Bosons with density-assisted hopping on the body-centred tetragonal lattice at filling 1

Each site of the infinite body-centred tetragonal lattice (square layers, each site above the centre of a square) holds any number of bosons, n = b†b. A site has 4 in-plane bonds and 8 interlayer bonds.
H = −Σ_in-plane K_ij − 3 Σ_interlayer K_ij + Σ u_i, with K_ij = b_i†b_j + (1/8)b_i†(n_i + n_j)b_j + h.c. and u = 20n(n − 1).
Bound e, the lowest energy per site at mean density ⟨n⟩ = 1.

Bounds are rounded outwards (lower ones down, upper ones up). Gaps come from the printed numbers.

Anderson's bound writes H as a sum of overlapping cluster Hamiltonians h, each at least its lowest level. A chemical potential handles the density: replacing u by v = u + 5.4n shifts e by 5.4. Each h conserves N = Σ n, so small N can be diagonalized (levels at or near the minimum are rounded down, to certified floors). For the tail of large N, h is bounded by a sum of one-site floors, since K_ij ≤ κ_i + κ_j with κ = (7/8)n + ¼n².
An in-plane bond has h = −K₁₂ + (1/28)(v₁ + v₂). On |1, 1⟩, |2, 0⟩ (symmetrized) it is [27/70, −9/4; −9/4, 127/70]. For N = 0…4 the lowest levels are 0, −0.807, −1.2607, −1.258, −0.805. For whole n the floor is (13/28)n² − (391/280)n ≥ n − 843/280 on each end, so h ≥ N − 843/140, which is at least −1.0215 from N = 5 on.
An interlayer bond has 3 times the h of an in-plane bond.
So e ≥ −5.4 + 2 × (−1.2607) + 4 × (−3.7821) ≥ −23.050.

Trial states bound e from above. The best Gutzwiller product of one-site states that was found has probabilities P(0), P(1), … ≈ 0.261, 0.511, 0.198, 0.028, 0.002, <0.001, … with |⟨b⟩| = 0.96. From its unrounded amplitudes, on-site energy 11.8181 and hopping −30.9086 give e ≤ −19.090. Products of clusters of 2 sites, holding 1/8 of the interlayer bonds, give −19.101. Those of 3 sites, holding 1/6 of the in-plane bonds and 1/6 of the interlayer bonds, give −19.106. Those of 4 sites, holding 1/4 of the in-plane bonds and 1/4 of the interlayer bonds, give −19.116.

In the table, a cluster's bonds first have equal weights within a class, each with its share of its ends. Then each u, n and bond gets its own weight. The chemical potential is optimized for every entry. Sectors up to the listed N are certified one by one, on symmetric states, which hold the lowest level by Perron–Frobenius. A 4-clique is four mutually bonded sites. Gaps from the reweighted bounds to −19.116 are relative to T = 30.9, the size of the hopping energy in the cluster product.
clusters | sites | N ≤ | states in the largest sector | e ≥ (equal) | e ≥ (reweighted) | gap | seconds
bonds | 2, 2 | 24 | 13 | −23.050 | −23.050 | 13% | 0.2
triangles | 3 | 8 | 25 | −21.630 | −21.616 | 8.1% | 0.2
4-cliques | 4 | 10 | 47 | −20.971 | −20.971 | 6.0% | 0.08

At the optimum the 4-site cluster has N = 4, and P(n) ≈ 0.224, 0.568, 0.193, 0.015, <0.001, …, against 0.260, 0.513, 0.197, 0.028, 0.002, <0.001, … in the cluster product. Thus −20.971 ≤ e ≤ −19.116.

With the hopping scaled by s, using reweighted 4-cliques:
s | e ≥ | Gutzwiller e ≤ | its largest |⟨b⟩|
1/4 | −1.569 | −0.146 | 0.48
1/2 | −6.664 | −4.795 | 0.87
3/4 | −13.509 | −11.580 | 0.93
5/4 | −28.716 | −26.966 | 0.97
As e is concave in s, the true hopping energy at s = 1 is at least (−28.716 + 19.116)/0.25 = −38.4 and at most (−19.116 + 6.664)/0.5 = −24.904.